Density-matrix bounds for triplet BC⁻ as its bond stretches, (8e, 8o)

The bond length is set to r = 1.2, 1.43, 1.7, 2.1, 2.4, 2.9 and 3.6 Å. At each point H is the Coulomb Hamiltonian of 8 electrons in the 8 natural orbitals of a ³B₂ CASSCF/cc-pVDZ solution, with 2 inner orbitals (2 a₁) kept full. This finite model is defined by its integrals in double precision, and its lower bounds say nothing about the continuum.

Orbitals at 1.43 Å (C2v labels; main atomic weights):
1 (a₁): σ; C 2s 55%, B 2s 24%
2 (a₁): σ; C 2p 45%, B 2s 29%
3 (b₁): π; C 2p 54%, B 2p 45%
4 (a₁): mixed σ; B 2p 43%, C 2p 27%
5 (b₂): π; C 2p 55%, B 2p 44%
6 (b₁), 7 (b₂): π*; B 2p 54%, C 2p 45%
8 (a₁): σ*; B 2p 34%, B 2s 22%, C 2p 22%

E(r) is H's lowest triplet eigenvalue, in millihartree (mEh) from −62.318 hartree. The correlation energy will mean its depth below Φ, the high-spin determinant of these orbitals with most weight in that state. How do the lower bounds hold up along this path, and what do they prove about its shape?

Energy bounds are rounded outwards (lower ones down, upper ones up). The gaps and percentages that follow come from the printed numbers.

⟨H⟩ is linear in the one- and two-electron density matrices (the moments), so its minimum under conditions that every state obeys is a lower bound, here certified in interval arithmetic. The minimizing moments are called the optimum. With annihilators a, occupations n = a†a and their total N, ⟨B†B⟩ ≥ 0 for any linear combination B of monomials aa (D), a†a† (Q) or a†a (G). For aaa (T1) or a†aa (T2), the three-electron terms cancel in ⟨B†B + BB†⟩ ≥ 0. With S_z = S = 1, the sum rules are ⟨X(N↑ − 5)⟩ = ⟨X(N↓ − 3)⟩ = ⟨XS₊⟩ = 0 for X = 1 or a†a.

Full CI gives the trial state Ψ (³B₂), which is numerically exact, so the gaps below are the lower bounds' own slack.
r | natural occupations | weight of Φ | correlation energy | E ≤
1.2 Å | 1.99 1.95 1.95 1.02 0.98 0.06 0.04 0.01 | 0.92 | 81.2 | −27.177
1.43 Å | 1.98 1.92 1.92 1.03 0.97 0.09 0.06 0.02 | 0.89 | 105 | −104.924
1.7 Å | 1.98 1.91 1.88 1.04 0.96 0.13 0.08 0.03 | 0.86 | 126 | −83.93
2.1 Å | 1.97 1.91 1.76 1.01 0.96 0.25 0.09 0.05 | 0.78 | 144 | −18.06
2.4 Å | 1.98 1.91 1.57 0.99 0.98 0.43 0.08 0.06 | 0.67 | 152 | 17.92
2.9 Å | 1.99 1.90 1.25 1.00 1.00 0.75 0.06 0.05 | 0.46 | 176 | 48.59
3.6 Å | 2.00 1.90 1.09 1.00 1.00 0.91 0.06 0.05 | 0.36 | 209 | 64.95
At 2.9 Å and 3.6 Å, Φ is a poor reference. It may lie well above the Hartree–Fock determinant, which would make the relative gaps there look smaller.

Lower bounds, with each gap as a share of the correlation energy:
r | DQ | DQG | DQG+T1 | DQG+T1+T2
1.2 Å | −638 (752%) | −51.8 (30%) | −40.03 (16%) | −28.303 (1.4%)
1.43 Å | −958 (812%) | −132.9 (27%) | −119.79 (14%) | −106.863 (1.8%)
1.7 Å | −1298 (964%) | −118.4 (27%) | −103.24 (15%) | −87.33 (2.7%)
2.1 Å | −1572 (1079%) | −59.9 (29%) | −43.3 (18%) | −24.22 (4.3%)
2.4 Å | −1681 (1118%) | −23.6 (27%) | −7.7 (17%) | 10.35 (5.0%)
2.9 Å | −1768 (1032%) | 20.7 (16%) | 32.56 (9.1%) | 44.26 (2.5%)
3.6 Å | −1962 (970%) | 39.8 (12%) | 52.06 (6.2%) | 60.39 (2.2%)
mean seconds | 0.3 | 0.4 | 0.8 | 6.4

Next is the DQG optimum, uncertified. An eigenvalue is the least value of a condition's mean square over B with coefficients of norm 1 (– if above −10⁻⁵). At every point another triplet is so close that the optimum may resemble a mixture of states.
r | DQG gap | largest difference from Ψ's occupations | T1 eigenvalue | T2 eigenvalue | gap closed by T1
1.2 Å | 24.623 | 0.52 | −0.017 | −0.025 | 48%
1.43 Å | 27.976 | 0.42 | −0.026 | −0.035 | 47%
1.7 Å | 34.47 | 0.44 | −0.042 | −0.049 | 44%
2.1 Å | 41.84 | 0.45 | −0.052 | −0.052 | 40%
2.4 Å | 41.52 | 0.33 | −0.044 | −0.059 | 38%
2.9 Å | 27.89 | 0.18 | −0.042 | −0.059 | 43%
3.6 Å | 25.15 | 0.24 | −0.041 | −0.047 | 49%

At 1.43 Å, Ψ has the leading weights |22211000⟩ 0.892, |21220010⟩ 0.020, |21121100⟩ 0.019 (digits are occupations of that point's natural orbitals, in order). The DQG optimum violates T2, for example on orbitals 3, 5 [π] and 6, 7 [π*]. Take B₁ = a†₅↑a₃↓a₃↑ and B₂ = a†₇↑a₆↑a₃↓ (braces are anticommutators).
rounded mean of | Ψ | DQG
{B₁†, B₁} = n₃↑n₃↓(1−n₅↑) + (1−n₃↑)(1−n₃↓)n₅↑ = n₅↑ + n₃↑n₃↓ − n₃↑n₅↑ − n₃↓n₅↑ | 0.042 | 0.049
{B₂†, B₂} = n₃↓n₆↑(1−n₇↑) + (1−n₃↓)(1−n₆↑)n₇↑ | 0.028 | 0.001
{B₁†, B₂} = −[n₃↓ + (1−n₃↓)]a†₃↑a†₇↑a₆↑a₅↑ = −a†₃↑a†₇↑a₆↑a₅↑ | −0.031 | −0.040
In the last column the cross term's size exceeds the Cauchy–Schwarz limit √(0.049×0.001) = 0.007. For B = B₁ + B₂, ⟨B†B + BB†⟩ = 0.049 + 0.001 − 2×0.040 = −0.030, against 0.008 in Ψ. Alone, this 2×2 block gives E ≥ −132.6, closing 1.1% of the gap.

That optimum also violates T1, for example on orbitals 3 [π] and 6 [π*]. For B = a₆↑a₃↓a₃↑, {B†, B} = n₃↑n₃↓n₆↑ + (1−n₃↑)(1−n₃↓)(1−n₆↑) = 1 − n₃↑ − n₃↓ − n₆↑ + n₃↑n₃↓ + n₃↑n₆↑ + n₃↓n₆↑ has the mean 0.004 in Ψ, but −0.013 in that optimum. Alone, this inequality gains next to nothing.

At 2.1 Å, where the DQG gap is largest in mEh, Ψ has the leading weights |22211000⟩ 0.780, |22011200⟩ 0.068, |22111100⟩ 0.026. The DQG optimum violates T1, for example on orbitals 3 [π] and 6 [π*]. For B = a₆↑a₃↓a₃↑, {B†, B} = n₃↑n₃↓n₆↑ + (1−n₃↑)(1−n₃↓)(1−n₆↑) = 1 − n₃↑ − n₃↓ − n₆↑ + n₃↑n₃↓ + n₃↑n₆↑ + n₃↓n₆↑ has the mean 0.005 in Ψ, but −0.026 in that optimum. Alone, this inequality gains next to nothing.

That optimum also violates T2, for example on orbitals 3, 5 [π] and 6, 7 [π*]. Take B₁ = a†₆↓a₇↑a₅↓ and B₂ = a†₃↑a₇↑a₅↑.
rounded mean of | Ψ | DQG
{B₁†, B₁} = n₅↓(1−n₆↓)n₇↑ + (1−n₅↓)n₆↓(1−n₇↑) = n₆↓ − n₅↓n₆↓ + n₅↓n₇↑ − n₆↓n₇↑ | 0.101 | 0.045
{B₂†, B₂} = (1−n₃↑)n₅↑n₇↑ + n₃↑(1−n₅↑)(1−n₇↑) | 0.021 | 0.038
{B₁†, B₂} = [n₇↑ + (1−n₇↑)]a†₃↑a†₅↓a₆↓a₅↑ = a†₃↑a†₅↓a₆↓a₅↑ | −0.031 | −0.052
In the last column the cross term's size exceeds the Cauchy–Schwarz limit √(0.045×0.038) = 0.041. For B = B₁ + B₂, ⟨B†B + BB†⟩ = 0.045 + 0.038 − 2×0.052 = −0.021, against 0.060 in Ψ. Alone, this 2×2 block gains next to nothing.

At 3.6 Å, Ψ has the leading weights |22211000⟩ 0.362, |22111100⟩ 0.301, |22011200⟩ 0.279. The DQG optimum violates T1, for example on orbitals 2 [B 2sσ], 7 [B 2pπ] and 8 [B 2pσ]. For B = a₈↑a₇↓a₂↑, {B†, B} = n₂↑n₇↓n₈↑ + (1−n₂↑)(1−n₇↓)(1−n₈↑) = 1 − n₂↑ − n₇↓ − n₈↑ + n₂↑n₇↓ + n₂↑n₈↑ + n₇↓n₈↑ has the mean 0.004 in Ψ, but −0.028 in that optimum. Alone, this inequality, the better of two tried, gives E ≥ 40.5, closing 2.8% of the gap.

One point's lower bound and another's upper bound enclose E(3.6 Å) − E(1.43 Å), which the trial energies put at 169.874.
conditions | at least | at most | width over that
DQG | 39.8 − (−104.924) = 144.724 | 64.95 − (−132.9) = 197.85 | 31%
DQG+T1 | 52.06 − (−104.924) = 156.984 | 64.95 − (−119.79) = 184.74 | 16%
DQG+T1+T2 | 60.39 − (−104.924) = 165.314 | 64.95 − (−106.863) = 171.813 | 3.8%
DQG+T1 proves that 1.43 Å is the lowest of these points in this orbital space, whereas DQG cannot rule out 1.7 Å.